Choosing moments to bound the energy of a seven-site cluster with 11 bonds in the attractive Hubbard model

The seven sites have one orbital each, and the 11 bonds are 1–2–3–4–5, 1–3, 1–5, 1–7, 2–5, 2–7, 3–7 and 4–6. The Hamiltonian is H = −t Σ hᵢⱼ + U Σ nᵢ↑nᵢ↓, where hᵢⱼ = Σσ (c†ᵢσ cⱼσ + h.c.) hops along a bond. Here t = −1 and U = −6, so energies are in units of |t|.

E₀ is the lowest energy of this finite lattice model with four electrons. Which of 10 families of constraints raise a lower bound on it most cheaply?

Bounds are rounded outwards (lower ones down, upper ones up). Unless stated otherwise, gaps and percentages come from the printed numbers.

The one-electron levels are −2.300, −1.238, −1, −0.510, 0.323, 1.211 and 3.514, so four free electrons close a shell below a gap of 0.238, at a total of −7.08. With the interaction, the best determinant found gives E₀ ≤ −14.0088, and a Lanczos vector of spin 0 over 441 determinants gives E₀ ≤ −14.8193. Their difference, 0.8105, serves as the correlation energy.

A ground state makes the matrix ⟨A†B⟩ positive semidefinite for A, B in any list of operators, and has ⟨A†(Σnᵢ − 4)⟩ = 0, so the least ⟨H⟩ under these conditions is a lower bound. The first list has 1, cᵢσ, nᵢ, nᵢ↑nᵢ↓, cᵢ↑cᵢ↓, the spins Sᵢ and their adjoints. Averaging over spin rotations and the symmetry (1↔2) leaves 123 unknown moments, and the bound is −19.0756, which up to rounding is the free value plus U for two pairs. No state has the optimal moments found. They make site 4 empty, single and double with probabilities p₀ = 0.661, p₁ = 0.000 and p₂ = 0.339, for which Cauchy–Schwarz limits √(⟨h₃₄⟩² + ⟨h₄₅⟩² + ⟨h₄₆⟩²) to √(8p₁)(√p₀ + √p₂) = 0.00, yet they have √(1.351² + 0.792² + 0.691²) = 1.71.

At site 4 the equations of motion are
  [c₄↑, H] = c₃↑ + c₅↑ + c₆↑ − 6n₄↓c₄↑,
  [n₄↓c₄↑, H] = −6n₄↓c₄↑ + (n₄↓c₃↑ − S⁻₄c₃↓ + c†₃↓c₄↑c₄↓) + (n₄↓c₅↑ − S⁻₄c₅↓ + c†₅↓c₄↑c₄↓) + (n₄↓c₆↑ − S⁻₄c₆↓ + c†₆↓c₄↑c₄↓).
They suggest some of these 10 candidates, each taken together with adjoints, spin-rotated images and i ↔ j:
- Hubbard operators: nᵢ↓cᵢ↑ on the 7 sites
- bond hops: c†ᵢσ cⱼσ′ on the 11 bonds
- spin-dressed electrons: Sᶻᵢcⱼ↑ + S⁻ᵢcⱼ↓ on the 11 bonds
- pair-dressed holes: c†ⱼ↓cᵢ↑cᵢ↓ on the 11 bonds
- exchange operators: Sᵢ·Sⱼ on the 11 bonds
- assisted hops: Σσ (nᵢ,−σ − ½)c†ᵢσ cⱼσ on the 11 bonds
- distant pair dressings: c†ₖ↓cᵢ↑cᵢ↓ on the 7 pairs i, k two bonds apart
- distant pairs: cᵢσ cₖσ′ on the 7 pairs i, k two bonds apart
- two-site density matrices: ρ ⪰ 0 on the 11 bonds
- three-site density matrices: ρ ⪰ 0 on the 17 connected triples

Each round tries every candidate left. The table gives the share of the remaining gap that it closes, and in brackets the moments that it adds. Of those that close at least 2% and a third of the round's largest share, the best per added moment is kept. A row ends when its family is kept. We stop after six rounds. Figures for sets whose bounds aren't printed use unrounded values.

candidate | round 1 | round 2 | round 3 | round 4 | round 5 | round 6
Hubbard operators | 84% (47) | 79% (24)
bond hops | 80% (209) | 68% (194) | 8% (194) | 19% (151) | 7% (86) | 3% (86)
spin-dressed electrons | 58% (201) | 30% (178) | 17% (230) | 25% (332) | 25% (203)
pair-dressed holes | 0% (179) | 16% (164) | 26% (231)
exchange operators | 0% (97) | 1% (97) | 0% (97) | 0% (97) | 0.2% (39) | 0% (39)
assisted hops | 57% (429) | 45% (406) | 9% (400) | 10% (352) | 10% (160) | 6% (160)
distant pair dressings | 0% (111) | 6% (111) | 6% (149) | 10% (287) | 15% (223) | 18% (292)
distant pairs | 0% (69) | 1% (69) | 0% (57) | 0.1% (37) | 0% (37) | 0% (37)
two-site density matrices | 49% (23)
three-site density matrices | 80% (779) | 61% (756) | 49% (738) | 62% (607)

round | added | moments | largest block | seconds for the kept set | E₀ ≥ | gap/correlation energy
1 | two-site density matrices | 146 | 12 | 0.1 | −16.9953 | 268%
2 | Hubbard operators | 170 | 12 | 0.1 | −15.2742 | 56%
3 | pair-dressed holes | 401 | 27 | 0.2 | −15.1550 | 41%
4 | three-site density matrices | 1008 | 27 | 1.0 | −14.9453 | 16%
5 | spin-dressed electrons | 1211 | 42 | 1.8 | −14.9141 | 12%
6 | distant pair dressings | 1503 | 54 | 2.7 | −14.8972 | 9.6%

The pair-dressed holes work together with the two-site density matrices: they raise the bound by under 0.001 in round 1, but by 0.355 in round 2. Once the Hubbard operators are in, the gain from bond hops falls from 1.488 to 0.038. Leaving one family out of the final set multiplies its gap by 1.00 (two-site density matrices), 7.1 (Hubbard operators), 2.1 (pair-dressed holes), 2.8 (three-site density matrices), 1.37 (spin-dressed electrons) and 1.22 (distant pair dressings).

Here are some uncertified moments of the optima found, beside the symmetry-averaged trial state's. Some spin correlations are left out.

moment | round 1 | round 2 | round 6 | trial state
⟨n₁⟩ | 0.765 | 0.739 | 0.802 | 0.845
⟨n₃⟩ | 0.812 | 0.766 | 0.729 | 0.721
⟨n₄⟩ | 0.576 | 0.592 | 0.542 | 0.527
⟨n₅⟩ | 0.568 | 0.514 | 0.473 | 0.440
⟨n₆⟩ | 0.099 | 0.036 | 0.058 | 0.048
⟨n₁↑n₁↓⟩ | 0.349 | 0.319 | 0.350 | 0.370
⟨n₃↑n₃↓⟩ | 0.363 | 0.321 | 0.300 | 0.296
⟨n₄↑n₄↓⟩ | 0.243 | 0.239 | 0.215 | 0.208
⟨n₅↑n₅↓⟩ | 0.238 | 0.199 | 0.180 | 0.165
⟨n₆↑n₆↓⟩ | 0.028 | 0.002 | 0.018 | 0.014
⟨h₁₂⟩ | −0.328 | −0.306 | −0.324 | −0.362
⟨h₁₃⟩ | −0.736 | −0.406 | −0.412 | −0.418
⟨h₁₅⟩ | −0.761 | −0.538 | −0.503 | −0.482
⟨h₁₇⟩ | −0.336 | −0.417 | −0.405 | −0.404
⟨h₃₄⟩ | −0.901 | −0.834 | −0.728 | −0.706
⟨S₁·S₂⟩ | – | – | −0.015 | −0.017
⟨S₁·S₃⟩ | – | – | −0.017 | −0.017
⟨S₁·S₅⟩ | – | – | −0.023 | −0.021
⟨S₁·S₇⟩ | – | – | −0.018 | −0.018

The mean occupations per one-electron orbital, each rounded on its own, are:

level | round 1 | round 2 | round 6 | trial state
−2.300 | 1.930 | 1.484 | 1.424 | 1.394
−1.238 | 0.730 | 0.973 | 0.886 | 0.844
−1.000 | 0.929 | 0.891 | 0.964 | 1.026
−0.510 | 0.335 | 0.249 | 0.252 | 0.248
0.323 | 0.049 | 0.246 | 0.240 | 0.245
1.211 | 0.022 | 0.110 | 0.130 | 0.132
3.514 | 0.005 | 0.048 | 0.103 | 0.111

With the multipliers checked in interval arithmetic, the families kept give −14.8972 ≤ E₀ ≤ −14.8193. For other values of U, here is the bracket with the first list and Hubbard operators, and the share of it that one more family closes.

U | −8 | −2 | 1 | 2 | 4 | 8 | 16
E₀ ≤ | −18.285 | −8.965 | −6.499 | −6.251 | −5.933 | −5.642 | −5.448
E₀ ≥ | −18.949 | −9.324 | −6.702 | −6.562 | −6.437 | −6.347 | −6.287
bond hops | 19% | 30% | 30% | 30% | 34% | 36% | 35%
spin-dressed electrons | 30% | 40% | 60% | 65% | 69% | 72% | 73%
pair-dressed holes | 30% | 25% | 26% | 26% | 22% | 13% | 6%
exchange operators | 0% | 0% | 0% | 0% | 0% | 0% | 0%
assisted hops | 34% | 25% | 5% | 8% | 17% | 26% | 30%
distant pair dressings | 5% | 9% | 7% | 9% | 10% | 5% | 2%
distant pairs | 0% | 0% | 0% | 0% | 0% | 0.3% | 0.4%
two-site density matrices | 35% | 28% | 8% | 9% | 13% | 13% | 11%
three-site density matrices | 68% | 58% | 41% | 53% | 57% | 55% | 50%